Raising a lower bound a few operators at a time: the out-of-plane π and unpaired electrons of the radical C=C=C=[C]F with its C2–C3 bond stretched to 2.25 Å, with one electron added

The radical C₄H₂F (SMILES C=C=C=[C]F, with its heavy atoms numbered from the left), with its C2–C3 bond stretched from 1.31 to 2.25 Å. Bond lengths in Å: C1–C2 1.30; C3–C4 1.24. We keep 7 electrons in 6 localized ROHF/6-31G orbitals of the doublet, and freeze the other 28. Filled in the mean field: 1 = p(F), 2 = π(C3–C4), 3 = π(C1–C2). Half filled: 4 = σ*(C2–C3). Empty: 5 = π*(C1–C2), 6 = π*(C3–C4).

Let a_p and b_p remove an up and a down electron from orbital p, and E_pq = a_p†a_q + b_p†b_q. Then H = Σ h_pq E_pq + ½ Σ (pq|rs) (E_pq E_rs − δ_qr E_ps) is defined by these rounded integrals, with h_pq = h_qp and (pq|rs) = (qp|rs) = (rs|pq). Any others are set to zero. That can drop small repulsion integrals, apart from their mean field, which we add to h. With that and the rounding, this H is only a model of the active space. Energies are in millihartree.
h11 = −2517, h22 = −2123, h33 = −1640, h44 = −2063, h55 = −1372, h66 = −1823, h12 = −78, h13 = 2, h15 = 5, h16 = −28, h23 = −10, h25 = −19, h26 = 13, h35 = 138, h36 = −14, h56 = 16
(11|11) = 889, (11|22) = 277, (11|33) = 99, (11|44) = 192, (11|55) = 102, (11|66) = 315, (22|22) = 479, (22|33) = 152, (22|44) = 393, (22|55) = 161, (22|66) = 483, (33|33) = 459, (33|44) = 244, (33|55) = 470, (33|66) = 154, (44|44) = 552, (44|55) = 267, (44|66) = 418, (55|55) = 505, (55|66) = 164, (66|66) = 510
(12|12) = 5, (16|16) = 28, (24|24) = 26, (26|26) = 142, (34|34) = 7, (35|35) = 142, (45|45) = 11, (46|46) = 40
(11|12) = 10, (11|15) = −8, (11|16) = 113, (11|23) = −2, (11|25) = 7, (11|26) = −76, (11|35) = −13, (11|36) = 5, (11|56) = −3, (22|15) = −2, (22|16) = −31, (22|25) = 15, (22|26) = −6, (22|35) = −29, (22|36) = 8, (22|56) = 4, (33|12) = −5, (33|13) = 2, (33|15) = 3, (33|16) = −8, (33|25) = −11, (33|26) = 26, (33|35) = 6, (33|36) = −10, (33|56) = 3, (44|12) = −17, (44|16) = −32, (44|23) = 4, (44|25) = 7, (44|26) = 105, (44|35) = −64, (44|36) = 4, (44|56) = 8, (55|12) = −5, (55|15) = 3, (55|16) = −9, (55|25) = −12, (55|26) = 29, (55|35) = −12, (55|36) = −10, (55|56) = 4, (66|15) = −2, (66|16) = −27, (66|25) = 15, (66|26) = −6, (66|35) = −31, (66|36) = 8, (66|56) = 4
(12|26) = −22, (12|35) = 2, (14|24) = −4, (14|46) = −5, (16|26) = −9, (16|35) = 3, (23|26) = 4, (23|35) = −5, (24|45) = 2, (24|46) = 26, (26|35) = −9, (26|56) = 7, (34|45) = −7, (35|56) = −5, (45|46) = 3

Here we add one electron, and keep the same orbitals and geometry.

E₀ is the lowest energy of this finite-basis H for N↑ = 5 up and N↓ = 3 down electrons. Write u_p = a_p†a_p and d_p = b_p†b_p for the occupations. ⟨H⟩ is linear in the moments, the expectation values of normal-ordered products, which make up the reduced density matrices (RDMs). As H is real, we can take the state to be real, so that a product and its adjoint have the same moment. Minimizing ⟨H⟩ over all values of the moments that meet a chosen set of necessary conditions is a semidefinite program, and gives a lower bound (the variational 2-RDM method, or bootstrap).

The N-representability conditions that we impose are:
- Sum rules: ⟨(N↑ − 5)X⟩ = ⟨(N↓ − 3)X⟩ = 0, where X is 1, a_p†a_q or b_p†b_q.
- Box bounds: a product of occupations has a moment between 0 and 1, and any other moment is within ±0.5.
- ⟨A†A⟩ ≥ 0 for each single operator A that is a product of one or two creators or annihilators.
- The square O†O has ⟨O†O⟩ ≥ 0 for every real combination O of the operators in a chosen basis, so that their moment matrix ⟨A†B⟩ is positive semidefinite. It has a block for each way of changing N↑ and N↓: a†a (with b†b and 1), a†b, b†a, aa, ba, bb, a†a†, a†b†, b†b†, a, b, a† and b†. Complete blocks give the P (pair), Q (hole pair) and G (particle–hole) conditions.

This H is small enough to diagonalize, so we do that first. To make a trial state, we take the main kets of the exact lowest state, and optimize and round their amplitudes. This trial state, which we don't normalize, gives an upper bound. In its kets, pq creates the singlet pair a_p†b_q† + a_q†b_p†, pp creates a_p†b_p†, and a lone p creates a_p†.
ψ = 100|11 22 33 4 5⟩ − 29|11 22 33 4 6⟩ − 18|11 33 66 4 5⟩ + 9|11 33 46 2 5⟩ + 5|11 22 55 4 6⟩ + 3|11 22 55 3 4⟩ + 2|11 22 36 4 5⟩ + 2|11 33 55 2 4⟩ − 2|12 33 66 4 5⟩ − 2|22 33 46 1 5⟩ + |11 26 55 3 4⟩ − |11 55 66 3 4⟩ + |16 22 33 4 5⟩ − |22 33 66 4 5⟩
Its energy is U ≈ −8902.663, and its correlation energy, counted from the determinant of its most occupied natural orbitals, is 29. The orbitals hold 2.00, 1.93, 1.99, 1.00, 0.93 and 0.15 electrons. By the gap we mean U minus the lower bound, and by a gain or loss a rise or fall of the lower bound. We also solve with complete blocks beforehand, and use that bound and E₀ to judge our progress and decide when to stop.

We start with these operators in the basis:
Complete blocks: a†a†, a†b†, b†b†
The bound is then −9018.6.

At each step we look for single operators or small groups that would rule out the current minimizer, and shortlist them, mainly by cheap estimates that use ψ. We try each candidate by solving again, and keep the one that raises the bound most per operator. Those that we show or work through are picked afterwards: the winner, and a sample that favours large gains and violations. Choices are made before rounding, and ties or very near ties are broken arbitrarily. Gains, losses and computed bounds follow from the rounded gaps, so a very small gain or loss shows as zero. Moments, matrix entries, weights and other diagnostics are each rounded from unrounded values, so they can disagree in the last digits, or show as zero when small. Numbers are computed in floating point unless they are called proved. Proved bounds are rounded outwards, and the windows between them come from the printed numbers, as do percentages. By the minimizer we mean the optimal moments, taken near their analytic centre if they aren't unique.

The dual solution is a certificate: it writes ⟨H⟩ as the bound plus nonnegative terms, such as weighted squares. A term's slack is its value in ψ, so the slacks add up to the gap and show where the bound, or ψ, falls short. In a tight certificate, an operator's square can therefore have a large weight only if the operator nearly annihilates ψ. A certificate's split into squares isn't unique, so squares that we quote in different places can come from different splits. In tables, O combines the new operators, and perhaps some already in the basis, so that its square has a negative average at the minimizer.

Step 1. The gap is 115.9. We try 12 candidates, and show 10.
Terms with most slack, taking at most one from each block: the square of b2†b4† − 0.64 b4†b6† + 0.47 b4†b5† + 0.26 b3†b4† + … with weight 47 has 37; the square of a2†b4† + 0.52 a4†b6† + 0.39 a6†b4† + 0.16 a4†b2† + … with weight 157 has 21.
The off-diagonal moments that lower the minimizer's energy most, relative to ψ, are ⟨d4b2†b6⟩ = −0.30 (0.00 in ψ; coefficient 158 in ⟨H⟩, counting every term with this moment), ⟨d4a2†a6⟩ = −0.20 (0.00 in ψ; coefficient 210 in ⟨H⟩), ⟨d4b3†b5⟩ = 0.31 (0.00 in ψ; coefficient −114 in ⟨H⟩) and ⟨a2†b2†b6a6⟩ = −0.22 (−0.16 in ψ; coefficient 284 in ⟨H⟩).
add | O | ⟨O†O⟩ | in ψ | gain
b2†b6, d4 | b2†b6 + 0.7 d4 | −0.28 | 0.040 | 11.2
b3†b5, b6†b5, d6 | d6 + 0.8 b6†b5 + 0.4 b3†b5 | −0.75 | 0.039 | 22.9
b4†b5, b4†b6 | b4†b5 + b4†b6 | −1.3 | 0.04 | 11.5
d5, b5†b6 | b5†b6 + 0.9 d5 | −0.66 | 0.038 | 14.7
b5a1, b6a1 | b6a1 + 0.9 b5a1 | −0.65 | 0.038 | 14.2
b5a5, b6a5 | b5a5 + b6a5 | −0.80 | 0.039 | 14.6
b5b1, b6b1 | b6b1 + 0.9 b5b1 | −0.65 | 0.037 | 14.4
b5b3, b6b3 | b5b3 + b6b3 | −0.78 | 0.034 | 15.7
b5b3, b6b3, b6b5 | b6b3 + 0.9 b5b3 + 0.5 b6b5 | −0.92 | 0.036 | 26.8
b5, b6 | b6 + 0.9 b5 | −0.66 | 0.039 | 14.2
We keep b5b3, b6b3 and b6b5.

Step 2. The gap is 89.1. We try 13 candidates, and show 8.
Slack in each block or other part of the certificate, leaving out any that rounds to zero: single operators 1, bb 1, a†b† 62, b†b† 25.
(a) The minimizer has ⟨d4b2†b6⟩ = −0.32 (0.00 in ψ; coefficient 158 in ⟨H⟩), ⟨d2d4⟩ = 0.03 and ⟨d4d6⟩ = 0. For O = b6b4 − 0.9 b4b2,
⟨O†O⟩ = ⟨d4d6⟩ + 0.81⟨d2d4⟩ + 1.8⟨d4b2†b6⟩ = 0.00 + 0.02 − 0.58 = −0.56, against less than 0.001 in ψ.
Adding b4b2 and b6b4 gains 20.1, though neither helps alone.
(b) The minimizer has ⟨d5b2†b6⟩ = 0.23 (0.00 in ψ; coefficient 58 in ⟨H⟩), ⟨d2d5⟩ = 0.10 and ⟨d5d6⟩ = 0.02. For O = b6b5 + 0.8 b5b2,
⟨O†O⟩ = ⟨d5d6⟩ + 0.64⟨d2d5⟩ − 1.6⟨d5b2†b6⟩ = 0.02 + 0.06 − 0.37 = −0.29, against 0.002 in ψ.
Adding b5b2 gains 11.1.
Gains from other candidates: a6†a2, b2†b6 and d4 → 28.2; b2†b6 and d4 → 15.9; a2†b5 and a6†b5 → 5.6; b5b1 → 0.3; b3b2 → 1.4; b6b2 → 0.2.
We keep b5b2, which takes a pair from π(C3–C4) and π*(C1–C2).

Step 3. The gap is 78.0. We try 12 candidates, and show 6.
Off the diagonal, the energy is lowered most by ⟨d4b2†b6⟩ = −0.32 (0.00 in ψ; coefficient 158 in ⟨H⟩), ⟨d4a2†a6⟩ = −0.15 (0.00 in ψ; coefficient 210 in ⟨H⟩), ⟨u4b2†b6⟩ = −0.20 (−0.08 in ψ; coefficient 210 in ⟨H⟩) and ⟨u4b3†b5⟩ = 0.17 (0.03 in ψ; coefficient −128 in ⟨H⟩).
The minimizer has ⟨d4b2†b6⟩ = −0.32 (0.00 in ψ; coefficient 158 in ⟨H⟩), ⟨d1d4⟩ = 0.39, ⟨d2d4⟩ = 0.12, ⟨d4d6⟩ = 0, ⟨d4b1†b2⟩ = 0.07 and ⟨d4b1†b6⟩ = 0.11. For O = b6b4 − 0.8 b4b2 + 0.2 b4b1,
⟨O†O⟩ = ⟨d4d6⟩ + 0.64⟨d2d4⟩ + 0.04⟨d1d4⟩ + 1.6⟨d4b2†b6⟩ − 0.4⟨d4b1†b6⟩ − 0.32⟨d4b1†b2⟩ = 0.00 + 0.08 + 0.02 − 0.51 − 0.04 − 0.02 = −0.47, against less than 0.001 in ψ.
Adding b4b1, b4b2 and b6b4 gains 10.0, though none of them helps alone.
Other candidates:
add | O | ⟨O†O⟩ | in ψ | gain
b2†b6, d4 | b2†b6 + 0.6 d4 | −0.21 | 0.039 | 6.4
b6b1 | b6b1 − 0.8 b6b5 | −0.043 | 0.037 | 0.5
b3b2 | b6b5 + 0.7 b5b2 − 0.4 b3b2 | −0.10 | 0.15 | 1.7
b4b2, b6b4 | b6b4 − 0.8 b4b2 | −0.43 | <0.001 | 9.3
b6b2 | b6b2 + 0.9 b6b5 | −0.22 | 0.001 | 1.7
We keep b4b2 and b6b4. The new certificate has b4b2 in the square of b6b4 − 0.44 b4b2, with weight 81, and its cross terms with b4b2 supply 71 of the coefficient 158 of ⟨d4b2†b6⟩ in ⟨H⟩.

Step 4. The gap is 68.7. We try 15 candidates, and show 9.
Terms with most slack: the square of a2†b4† + 0.47 a4†b6† + 0.35 a6†b4† + 0.14 a4†b2† + … with weight 173 has 20.
(a) The minimizer has ⟨a4†b6†b4a6⟩ = −0.16 (0.01 in ψ; coefficient 80 in ⟨H⟩), ⟨u6⟩ = 0.23, ⟨d6⟩ = 0.01, ⟨u4u6⟩ = 0.19 and ⟨d4d6⟩ = 0.00. For O = b4†b6 + 0.9 a4†a6,
⟨O†O⟩ = [⟨d6⟩ − ⟨d4d6⟩] + 0.81[⟨u6⟩ − ⟨u4u6⟩] + 1.8⟨a4†b6†b4a6⟩ = 0.01 + 0.03 − 0.29 = −0.25, against 0.057 in ψ.
Adding a4†a6 and b4†b6 gains 6.6.
(b) The minimizer has ⟨d4a2†a6⟩ = −0.26 (0.00 in ψ; coefficient 210 in ⟨H⟩), ⟨d4⟩ = 0.13, ⟨u2d4⟩ = 0.08 and ⟨u6d4⟩ = 0.05. For O = a2†b4 − 0.9 a6†b4,
⟨O†O⟩ = [⟨d4⟩ − ⟨u2d4⟩] + 0.81[⟨d4⟩ − ⟨u6d4⟩] + 1.8⟨d4a2†a6⟩ = 0.05 + 0.06 − 0.47 = −0.36, against 0 in ψ.
Adding a2†b4 and a6†b4 gains 9.2.
Gains from other candidates: a2†b5 and a6†b5 → 6.1; a4†b4 and a6†b6 → 7.6; b4a2, b6a4 and b4a6 → 12.9; b5b1 → 0.4; b6b1 → 0.1; b3b2 → 0.7; b6b2 → 0.4.
We keep a2†b4 and a6†b4. Since a2†b4 puts an electron into the nearly full π(C3–C4), it nearly annihilates ψ, and its square averages to about 0 there. The new certificate has a2†b4 in the square of a2†b4 − 0.46 a6†b4, with weight 92, and its cross terms with a2†b4 supply 84 of the coefficient 210 of ⟨d4a2†a6⟩ in ⟨H⟩.

Step 5. The gap is 59.5. We try 23 candidates, and show 9.
The minimizer has ⟨d4b3†b6⟩ = 0.113 (0.00 in ψ; coefficient 8 in ⟨H⟩), ⟨d3d4⟩ = 0.14 and ⟨d4d6⟩ = 0.01. For O = b6b4 + 0.6 b4b3,
⟨O†O⟩ = ⟨d4d6⟩ + 0.36⟨d3d4⟩ − 1.2⟨d4b3†b6⟩ = 0.010 + 0.050 − 0.136 = −0.076, against 0.0027 in ψ.
Adding b4b3 gains 0.3. The new minimizer satisfies this square mainly by moving ⟨d4b3†b6⟩ from 0.11 to 0.02.
Other candidates:
add | O | ⟨O†O⟩ | in ψ | gain
a4†a6, b4†b6 | b4†b6 + 0.9 a4†a6 | −0.19 | 0.057 | 5.5
a4†b4, a5†b6, a6†b6 | a4†b4 − a6†b6 − 0.9 a5†b6 | −0.55 | 0.031 | 7.0
a4†b6 | a4†b6 − 0.5 a6†b4 | −0.083 | 0 | 5.8
a4†b6, a5†b4 | a4†b6 − a5†b4 | −0.16 | 0 | 8.8
b4a2, b6a4, b4a6 | b6a4 + b4a6 + 0.3 b4a2 | −0.21 | 0.052 | 5.3
b4b1 | b6b4 − 0.4 b4b2 + 0.2 b4b1 | −0.017 | 0.0001 | 1.0
b6b2 | b6b2 + b6b5 | −0.22 | 0.001 | 0.8
b5b4 | b6b4 + 0.7 b5b4 | −0.18 | 0 | 0.4
We keep a4†b6, which moves an electron from π*(C3–C4) to σ*(C2–C3) and flips its spin. The new certificate has a4†b6 in the square of a4†b6 − 0.12 a6†b4 + 0.07 a2†b4, with weight 339, and its cross terms with a4†b6 supply 78 of the coefficient 80 of ⟨a4†b4†b6a6⟩ in ⟨H⟩.

Step 6. The gap is 53.7. We try 21 candidates, and show 8.
Slack by part: single operators 2, bb 1, a†b† 42, b†b† 9.
(a) The minimizer has ⟨d6b2†b5⟩ = −0.12 (0.00 in ψ; coefficient 16 in ⟨H⟩), ⟨d2d6⟩ = 0 and ⟨d5d6⟩ = 0.00. For O = b6b2 + b6b5,
⟨O†O⟩ = ⟨d2d6⟩ + ⟨d5d6⟩ + 2⟨d6b2†b5⟩ = 0.00 + 0.00 − 0.24 = −0.24, against 0.001 in ψ.
Adding b6b2 gains 0.9.
(b) The minimizer has ⟨d4b5†b6⟩ = −0.21 (0.00 in ψ; coefficient 10 in ⟨H⟩), ⟨d4b3†b6⟩ = 0.13 (0.00 in ψ; coefficient 8 in ⟨H⟩), ⟨d4b3†b5⟩ = 0.15 (0.00 in ψ; coefficient −114 in ⟨H⟩), ⟨d3d4⟩ = 0.16, ⟨d4d5⟩ = 0.14 and ⟨d4d6⟩ = 0.01. For O = b6b4 + 0.8 b5b4 + 0.6 b4b3,
⟨O†O⟩ = ⟨d4d6⟩ + 0.64⟨d4d5⟩ + 0.36⟨d3d4⟩ + 1.6⟨d4b5†b6⟩ − 1.2⟨d4b3†b6⟩ − 0.96⟨d4b3†b5⟩ = 0.01 + 0.09 + 0.06 − 0.34 − 0.16 − 0.14 = −0.48, against 0.003 in ψ.
Adding b4b3 and b5b4 gains 0.7, and separately they gain 0.3 and 0.5.
(c) For O = b6b4 + 0.7 b5b4,
⟨O†O⟩ = ⟨d4d6⟩ + 0.49⟨d4d5⟩ + 1.4⟨d4b5†b6⟩ = 0.01 + 0.07 − 0.29 = −0.21, against 0 in ψ.
Adding b5b4 gains 0.5. The new minimizer satisfies this square mainly by moving ⟨d4b5†b6⟩ from −0.21 to −0.03.
Gains from other candidates: a6†a2 and b2†b6 → 5.0; a3†b4 → 0.3; a5†b4 → 3.0; b2a2 and b6a6 → 7.1; b3b2 → 0.7.
We keep b2a2 and b6a6. To see why b6a6 and b2a2 go together, note that b6a6|11 33 66 4 5⟩ = b2a2|11 22 33 4 5⟩. These kets have amplitudes −18 and 100 in ψ, so they cancel in b6a6 + 0.18 b2a2. Its square averages to 0.0033 in ψ, against 0.029 for b6a6 alone. The new certificate has b2a2 in the square of b6a6 + 0.21 b2a2, with weight 310, and its cross terms with b2a2 supply 133 of the coefficient 284 of ⟨a2†b2†b6a6⟩ in ⟨H⟩.

Step 7. The gap is 46.6. We try 30 candidates, and show 11.
Terms with most slack: the square of a4†b6† + 0.81 a2†b4† + 0.59 a4†b2† + 0.54 a6†b4† + … with weight 73 has 14; the square of b1†b5† − 0.78 b3†b6† − 0.75 b2†b3† + 0.61 b3†b5† + … with weight 27 has 3.8.
(a) The minimizer has ⟨d6a5†a6⟩ = 0.12 (0.00 in ψ; coefficient 8 in ⟨H⟩), ⟨u5d6⟩ = 0.03 and ⟨u6d6⟩ = 0.03. For O = b6a5 − b6a6,
⟨O†O⟩ = ⟨u5d6⟩ + ⟨u6d6⟩ − 2⟨d6a5†a6⟩ = 0.030 + 0.030 − 0.240 = −0.180, against 0.067 in ψ.
Adding b6a5 gains 1.6.
(b) The minimizer has ⟨d4b5†b6⟩ = −0.19 (0.00 in ψ; coefficient 10 in ⟨H⟩), ⟨d4d5⟩ = 0.14 and ⟨d4d6⟩ = 0.03. For O = b6b4 + 0.7 b5b4,
⟨O†O⟩ = ⟨d4d6⟩ + 0.49⟨d4d5⟩ + 1.4⟨d4b5†b6⟩ = 0.030 + 0.069 − 0.266 = −0.167, against 0 in ψ.
Adding b5b4 gains 0.6.
Gains from other candidates: a3†a6 and d6 → 1.6; a5†b4 → 4.0; a5†b6 and a6†b6 → 2.0; b6a1 → 0.1; b5a6 → 0.3; b6b1 → 0.3; b3b2 → 0.5; b6b2 → 0.9; b4b3 and b5b4 → 0.7.
We keep a5†b4, which moves an electron from σ*(C2–C3) to π*(C1–C2) and flips its spin.

Step 8. The gap is 42.6. We try 29 candidates, and show 10.
Off the diagonal, the energy is lowered most by ⟨u4b3†b5⟩ = 0.27 (0.03 in ψ; coefficient −128 in ⟨H⟩), ⟨d4a2†a6⟩ = −0.10 (0.00 in ψ; coefficient 210 in ⟨H⟩) and ⟨u2b3†b5⟩ = 0.29 (0.02 in ψ; coefficient −58 in ⟨H⟩).
The minimizer has ⟨u5b3†b5⟩ = 0.27 (0.03 in ψ; coefficient −24 in ⟨H⟩), ⟨u5b5†b6⟩ = −0.15 (0.00 in ψ; coefficient 8 in ⟨H⟩), ⟨u5d3⟩ = 0.36 (0.92 in ψ), ⟨u5d5⟩ = 0.01, ⟨u5d6⟩ = 0.03 and ⟨u5b3†b6⟩ = −0.01. For O = b5a5 + 0.6 b6a5 − 0.5 b3a5,
⟨O†O⟩ = ⟨u5d5⟩ + 0.36⟨u5d6⟩ + 0.25⟨u5d3⟩ + 1.2⟨u5b5†b6⟩ − ⟨u5b3†b5⟩ − 0.6⟨u5b3†b6⟩ = 0.01 + 0.01 + 0.09 − 0.18 − 0.27 + 0.01 = −0.33, against 0.21 in ψ.
Adding b3a5, b5a5 and b6a5 gains 5.3, and separately they gain 0.0, 0.0 and 2.8.
Other candidates:
add | O | ⟨O†O⟩ | in ψ | gain
a5†b6, a6†b6 | a5†b6 + a6†b6 | −0.29 | 0.008 | 3.4
b6a3 | b6a3 + b6a6 | −0.056 | 0.067 | 1.5
b5a5, b6a5 | b5a5 + 0.9 b6a5 | −0.24 | 0.032 | 3.7
b6a5 | b6a5 − b6a6 | −0.22 | 0.067 | 2.8
b2a6 | b6a6 + 0.5 b2a6 + 0.3 b2a2 | −0.023 | 0.040 | 0.1
b4b1 | b6b4 − 0.6 b4b2 + 0.3 b4b1 | −0.030 | 0.0002 | 1.4
b3b2 | b6b5 − 0.4 b5b2 + 0.3 b3b2 | −0.039 | 0.075 | 0.4
b6b2 | b6b2 + b6b5 | −0.25 | 0.001 | 1.0
b5b4 | b6b4 + 0.8 b5b4 | −0.19 | 0 | 0.5
We keep b6a5, which takes a pair from π*(C1–C2) and π*(C3–C4).

Step 9. The gap is 39.8. We try 30 candidates, and show 4.
Slack by part: box bounds 0.1, single operators 2.5, ba 1.9, bb 0.4, a†b† 28.2, b†b† 6.7.
Gains from some candidates: a6†b3, a6†b5 and a6†b6 → 4.3; b5a5 → 0.9; b6b2 → 0.8; b4b3 and b5b4 → 0.4.
A larger group can help where its members can't. So when progress is slow, we may also add many of a block's operators at once, and repeatedly drop those that the certificate needs least. Of the groups along the way that are small enough for one step (never over 14) and keep over 15% of the gain that the pruning starts with, we take the one that gains most per operator. Blocks that are hardly violated or lack fewer than four operators are left out. A dash means that the operators added gain too little to be worth pruning, or that pruning left no such group. In block a†a the pruning starts from only 64 of the missing operators.
block | lowest eigenvalue if complete | missing operators | gain from all | group left by pruning | its gain | per operator
a†a | −0.45 | 73 | 38.2 | a2†a6, u5, a5†a6, a6†a2, a6†a5, d2, b2†b6, b3†b5, b3†b6, d4, b5†b3, d5, d6 | 18.8 | 1.4
a†b | −0.32 | 32 | 29.3 | a2†b5, a2†b6, a4†b4, a5†b5, a5†b6, a6†b2, a6†b3, a6†b5, a6†b6 | 21.9 | 2.4
ba | −0.25 | 33 | 16.6 | b3a5, b5a5, b5a6 | 6.1 | 2.0
bb | −0.23 | 9 | 7.2 | b6b2, b5b4 | 4.1 | 2.1
b | −0.13 | 6 | 1.6 | – | – | –
We keep a2†b5, a2†b6, a4†b4, a5†b5, a5†b6, a6†b2, a6†b3, a6†b5 and a6†b6.

Step 10. The gap is 17.94. We try 29 candidates, and show 12.
(a) The minimizer has ⟨d4b1†b6⟩ = 0.054 (0.00 in ψ; coefficient −54 in ⟨H⟩), ⟨d4b1†b2⟩ = 0.051 (0.00 in ψ; coefficient −26 in ⟨H⟩), ⟨d4b2†b6⟩ = −0.013 (0.000 in ψ; coefficient 158 in ⟨H⟩), ⟨d1d4⟩ = 0.26, ⟨d2d4⟩ = 0.015 and ⟨d4d6⟩ = 0.011. For O = b6b4 − 0.9 b4b2 + 0.3 b4b1,
⟨O†O⟩ = ⟨d4d6⟩ + 0.81⟨d2d4⟩ + 0.09⟨d1d4⟩ + 1.8⟨d4b2†b6⟩ − 0.6⟨d4b1†b6⟩ − 0.54⟨d4b1†b2⟩ = 0.011 + 0.012 + 0.023 − 0.023 − 0.032 − 0.028 = −0.037, against 0.0001 in ψ.
Adding b4b1 gains 1.04.
(b) The minimizer has ⟨u3d4⟩ = 0.27 (0.01 in ψ), ⟨u5d4⟩ = 0.27 (0.01 in ψ), ⟨d4a3†a5⟩ = 0.058 (0.00 in ψ; coefficient −128 in ⟨H⟩) and ⟨d4⟩ = 0.273. For O = a3†b4 + a5†b4,
⟨O†O⟩ = [⟨d4⟩ − ⟨u3d4⟩] + [⟨d4⟩ − ⟨u5d4⟩] − 2⟨d4a3†a5⟩ = 0.003 + 0.003 − 0.116 = −0.110, against 0 in ψ.
Adding a3†b4 gains 1.55.
(c) The minimizer has ⟨d6a3†a6⟩ = −0.05 (0.00 in ψ; coefficient 16 in ⟨H⟩). For A = a3†b6 and B = a6†b6,
⟨A†A⟩ = ⟨d6⟩ − ⟨u3d6⟩ = 0
⟨A†B⟩ = −⟨d6a3†a6⟩ = 0.049, ⟨B†B⟩ = ⟨d6⟩ − ⟨u6d6⟩ = 0.00
So O = A − B has ⟨O†O⟩ = −0.10, against 0.008 in ψ.
Adding a3†b6 gains 1.53.
Gains from other candidates: a3†a6 and d6 → 0.46; a5†a6, b3†b6 and b5†b2 → 0.89; a3†b3 → 0.25; a5†b1 → 0.83; a5†b3 → 0.78; b6a3 → 0.75; b3b2 → 1.31; b4b3 → 0.22; b4b3 and b5b4 → 0.22.
We keep a3†b4, which moves an electron from σ*(C2–C3) to π(C1–C2) and flips its spin. Since a3†b4 puts an electron into the nearly full π(C1–C2), it nearly annihilates ψ, and its square averages to about 0 there. The new certificate has a3†b4 in the square of a5†b4 + 0.99 a3†b4 − 0.43 a4†b6 + 0.26 a2†b4 + …, with weight 27, and its cross terms with a3†b4 supply −53 of the coefficient −128 of ⟨d4a3†a5⟩ in ⟨H⟩.

Step 11. The gap is 16.39. We try 31 candidates, and show 12.
(a) The minimizer has ⟨u6d5⟩ = 0.239 (0.00 in ψ), ⟨u3d5⟩ = 0.236 (0.00 in ψ), ⟨d5⟩ = 0.239 and ⟨d5a3†a6⟩ = 0.034. For O = a3†b5 + a6†b5,
⟨O†O⟩ = [⟨d5⟩ − ⟨u3d5⟩] + [⟨d5⟩ − ⟨u6d5⟩] − 2⟨d5a3†a6⟩ = 0.003 + 0.000 − 0.068 = −0.065, against 0.0061 in ψ.
Adding a3†b5 gains 1.27.
(b) The minimizer has ⟨d3⟩ = 0.76 (1.00 in ψ), ⟨a2†b5†b3a6⟩ = 0.08 (0.00 in ψ; coefficient −18 in ⟨H⟩) and ⟨u2d3⟩ = 0.75. For O = a6†b5 + 0.9 a2†b3,
⟨O†O⟩ = [⟨d5⟩ − ⟨u6d5⟩] + 0.81[⟨d3⟩ − ⟨u2d3⟩] − 1.8⟨a2†b5†b3a6⟩ = 0.000 + 0.008 − 0.144 = −0.136, against 0.027 in ψ.
Adding a2†b3 gains 0.79.
(c) The minimizer has ⟨d4b5†b6⟩ = −0.17 (0.00 in ψ; coefficient 10 in ⟨H⟩), ⟨d4d5⟩ = 0.11 and ⟨d4d6⟩ = 0.01. For O = b6b4 + 0.7 b5b4,
⟨O†O⟩ = ⟨d4d6⟩ + 0.49⟨d4d5⟩ + 1.4⟨d4b5†b6⟩ = 0.010 + 0.054 − 0.238 = −0.174, against 0 in ψ.
Adding b5b4 gains 0.12.
Gains from other candidates: a5†a6, b3†b6 and b5†b2 → 0.65; b2†b3, b2†b5 and b2†b6 → 0.10; a1†b5 → 0.52; a5†b2 → 0.38; a5†b3 → 0.63; b6a3 → 0.21; b2a5 and b2a6 → 0.19; b4b1 → 1.03; b3b2 → 0.98.
We keep a3†b5, which moves an electron from π*(C1–C2) to π(C1–C2) and flips its spin. Note that a3†b5|11 22 55 4 6⟩ = a6†b3|11 22 33 4 5⟩. These kets have amplitudes 5 and 100 in ψ, so they cancel in a3†b5 − 0.05 a6†b3. Its square averages to 0.000021 in ψ, against 0.0022 for a3†b5 alone. The new certificate has a3†b5 in the square of a3†b5 + 0.08 a6†b5 − 0.07 a6†b3 + 0.019 a4†b4 + …, with weight 246, and its cross terms with a3†b5 supply −9.3 of the coefficient −14 of ⟨a3†b4†b5a4⟩ in ⟨H⟩.

Step 12. The gap is 15.12. We try 30 candidates, and show 8.
Terms with most slack: the square of a2†b4† + 0.62 a4†b6† − 0.45 a1†b4† − 0.41 a4†b5† + … with weight 80 has 2.6; the square of b1†b5† − 0.81 b2†b3† − 0.47 b2†b5† − 0.33 b3†b5† + … with weight 39 has 2.5; the square of a6†b6 + 0.9 a2†b6 + 0.62 a6†b5 + 0.49 a3†b5 + … with weight 91 has 1.2.
add | O | ⟨O†O⟩ | in ψ | gain
a1†b2 | a1†b2 − 0.9 a5†b6 − 0.2 a5†b5 | −0.013 | 0.0002 | 0.38
a2†b2 | a2†b2 + 0.6 a3†b5 + 0.2 a5†b5 | −0.013 | 0.0012 | 0.36
a2†b3 | a6†b5 + 0.9 a2†b3 | −0.13 | 0.027 | 1.03
a5†b1 | a5†b6 − 0.2 a5†b1 + 0.1 a5†b5 | −0.0061 | 0.0030 | 0.96
a5†b3 | a6†b6 + 0.5 a5†b3 | −0.12 | 0.032 | 0.47
b6a2 | b6a2 + 0.6 b6a6 + 0.2 b2a2 | −0.010 | 0.0058 | 0.10
b4b1 | b6b4 − 0.9 b4b2 + 0.4 b4b1 | −0.040 | 0.0003 | 1.02
b5b4 | b6b4 + 0.7 b5b4 | −0.17 | 0 | 0.10
We keep a2†b3, which moves an electron from π(C1–C2) to π(C3–C4) and flips its spin.

Step 13. The gap is 14.09. We try 29 candidates, and show 9.
add | O | ⟨O†O⟩ | in ψ | gain
b2†b3, b2†b5, b2†b6 | b2†b6 − 0.7 b2†b3 + 0.7 b2†b5 | −0.30 | 0.055 | 0.12
a1†b5 | a1†b5 − a6†b5 | −0.059 | 0.0012 | 0.62
a3†b6 | a3†b6 − 0.9 a6†b6 | −0.020 | 0.0068 | 0.26
a5†b1 | a5†b6 − 0.1 a5†b1 | −0.0034 | 0.00074 | 0.85
b6a2 | b6a2 + 0.6 b6a6 + 0.2 b2a2 | −0.0092 | 0.0058 | 0.08
b4b1 | b6b4 − 0.8 b4b2 + 0.4 b4b1 | −0.039 | 0.0004 | 1.04
b3b2 | b6b5 + 0.2 b3b2 | −0.019 | 0.035 | 0.45
b6b2 | b6b2 − 0.7 b5b2 | −0.13 | 0.002 | 0.26
b5b4 | b6b4 + 0.7 b5b4 | −0.15 | 0 | 0.12
We keep b4b1, which takes a pair from p(F) and σ*(C2–C3).

Step 14. The gap is 13.05. We try 30 candidates, and show 12.
(a) The minimizer has ⟨u5b1†b6⟩ = 0.001 (0.026 in ψ; coefficient −18 in ⟨H⟩) and ⟨b5†b6⟩ = −0.024 (−0.001 in ψ; coefficient 32 in ⟨H⟩). For A = a5†b6, B = a5†b1 and C = a5†b5,
⟨A†A⟩ = ⟨d6⟩ − ⟨u5d6⟩ = 0.0018
⟨A†B⟩ = ⟨b1†b6⟩ − ⟨u5b1†b6⟩ = 0.033, ⟨B†B⟩ = ⟨d1⟩ − ⟨u5d1⟩ = 0.26
⟨A†C⟩ = ⟨b5†b6⟩ − ⟨u5b5†b6⟩ = −0.018, ⟨B†C⟩ = ⟨b1†b5⟩ − ⟨u5b1†b5⟩ = 0.02, ⟨C†C⟩ = ⟨d5⟩ − ⟨u5d5⟩ = 0.20
So O = A − 0.1B + 0.1C has ⟨O†O⟩ = −0.0042, against 0.00074 in ψ.
Adding a5†b1 gains 0.66.
(b) The minimizer has ⟨u6b2†b6⟩ = −0.039 (0.00 in ψ; coefficient −12 in ⟨H⟩), ⟨u5d2⟩ = 0.69, ⟨u6d2⟩ = 0.084, ⟨u6d6⟩ = 0.036, ⟨d2a5†a6⟩ = −0.219 and ⟨a5†b2†b6a6⟩ = −0.03. For O = b2a6 + 0.8 b6a6 + 0.3 b2a5,
⟨O†O⟩ = ⟨u6d2⟩ + 0.64⟨u6d6⟩ + 0.09⟨u5d2⟩ + 1.6⟨u6b2†b6⟩ + 0.6⟨d2a5†a6⟩ + 0.48⟨a5†b2†b6a6⟩ = 0.084 + 0.023 + 0.062 − 0.062 − 0.131 − 0.014 = −0.038, against 0.023 in ψ.
Adding b2a5 and b2a6 gains 0.14, and separately they gain 0.00 and 0.04.
(c) The minimizer has ⟨u6d5⟩ = 0.199 (0.00 in ψ), ⟨u1d5⟩ = 0.200 (0.00 in ψ), ⟨d5a1†a6⟩ = −0.031 (0.000 in ψ; coefficient −18 in ⟨H⟩) and ⟨d5⟩ = 0.200. For O = a1†b5 − a6†b5,
⟨O†O⟩ = [⟨d5⟩ − ⟨u1d5⟩] + [⟨d5⟩ − ⟨u6d5⟩] + 2⟨d5a1†a6⟩ = 0.000 + 0.001 − 0.062 = −0.061, against 0.0012 in ψ.
Adding a1†b5 gains 0.64.
Gains from other candidates: b3†b6 and b5†b2 → 0.10; a1†b4 → 0.04; a1†b6 → 0.19; a6†b1 → 0.47; b6b1 → 0.10; b3b2 → 0.47; b6b2 → 0.22; b4b3 → 0.12; b5b4 → 0.10.
We keep a5†b1, which moves an electron from p(F) to π*(C1–C2) and flips its spin.

Steps 15 to 22, showing only what we keep:
step | gap | add | O | ⟨O†O⟩ | in ψ | gain
15 | 12.39 | b3b2 | b6b5 + 0.3 b3b2 | −0.050 | 0.081 | 0.83
16 | 11.56 | b6b2 | b6b2 + 0.9 b6b5 | −0.17 | 0.001 | 0.88
17 | 10.68 | a5†b2 | a5†b6 + 0.7 a5†b2 | −0.070 | 0.036 | 0.78
18 | 9.90 | a2†a6, b3†b5, d4, b6†b2 | a2†a6 + 0.5 d4 − 0.4 b3†b5 + 0.3 b6†b2 | −0.047 | 0.022 | 3.93
19 | 5.97 | a1†b5 | a1†b5 − a6†b5 | −0.084 | 0.0012 | 0.92
20 | 5.05 | a2†a5 | a2†a6 + 0.3 a2†a5 + 0.3 d4 − 0.2 b3†b5 + 0.2 b6†b2 | −0.0023 | 0.0017 | 0.47
21 | 4.58 | b5†b3 | a2†a6 + 0.3 d4 + 0.2 a2†a5 − 0.2 b3†b5 + 0.2 b6†b2 − 0.06 b5†b3 | −0.0028 | 0.0046 | 0.41
22 | 4.17 | a4†b5 | a4†b5 + 0.7 a4†b6 − 0.3 a6†b4 | −0.020 | 0 | 0.38

With 38 operators added, the bound is −8906.45 and the gap is 3.79. We stop here to keep the program small.

Gains from completing one block: a†a → 3.27; a†b → 1.20; b†a → 0.00; aa → 0.00; ba → 0.30; bb → 0.51.
Completing every block, which gives all of P, Q and G, would leave a gap of 0.435. Adding the T1 and T2 conditions as well, ⟨O†O + OO†⟩ ≥ 0 for every cubic O, would leave 0.363.

To see which of the first 18 choices still matter, we take each out of the final basis in turn:
operators | gain when added | loss if removed now
b5b3, b6b3, b6b5 | 26.8 | 5.93
b5b2 | 11.1 | 0.95
b4b2, b6b4 | 9.3 | 15.27
a2†b4, a6†b4 | 9.2 | 2.31
a4†b6 | 5.8 | 5.51
b2a2, b6a6 | 7.1 | 0.00
a5†b4 | 4.0 | 1.71
b6a5 | 2.8 | 0.00
a2†b5, a2†b6, a4†b4, a5†b5, a5†b6, a6†b2, a6†b3, a6†b5, a6†b6 | 21.9 | 26.3
a3†b4 | 1.55 | 1.83
a3†b5 | 1.27 | 1.42
a2†b3 | 1.03 | 2.30
b4b1 | 1.04 | 0.76
a5†b1 | 0.66 | 0.56
b3b2 | 0.83 | 0.53
b6b2 | 0.88 | 1.14
a5†b2 | 0.78 | 0.93
a2†a6, b3†b5, d4, b6†b2 | 3.93 | 5.09

The sum-of-squares certificate for the conditions that we chose, rounded to rational numbers and verified in exact arithmetic, proves E₀ ≥ −8906.46. These are some of its main squares:
weight | operator | slack
475 | a3†b3† + 0.3 a5†b5† + 0.11 a3†b5† + 0.08 a5†b3† + … | 0.01
273 | a2†b6 − 0.19 a6†b2 + 0.05 a6†b6 + 0.04 a5†b1 + … | 0.04
246 | a3†b5 + 0.12 a5†b2 + 0.1 a1†b5 − 0.06 a6†b3 + … | 0.04
239 | a2†a6 + 0.27 d4 + 0.26 a2†a5 − 0.2 b3†b5 + … | 0.42
157 | a4†b2† + 0.44 a4†b6† + 0.17 a2†b4† + 0.12 a6†b4† + … | 0.11
152 | a6†b6 − 0.21 a4†b4 + 0.09 a6†b2 − 0.03 a5†b1 + … | 0.14
Note that a2†b6|11 33 66 4 5⟩ = −a6†b2|11 22 33 4 5⟩. These kets have amplitudes −18 and 100 in ψ, so they cancel in a2†b6 − 0.18 a6†b2. Its square averages to 0.00041 in ψ, against 0.029 for a2†b6 alone.

With the trial state, we have proved −8906.46 ≤ E₀ ≤ −8902.66, a window of 3.80, or 13% of ψ's correlation energy. Our earlier diagonalization gave E₀ ≈ −8903.03, so the lower bound is off by 3.43 and the upper by 0.37.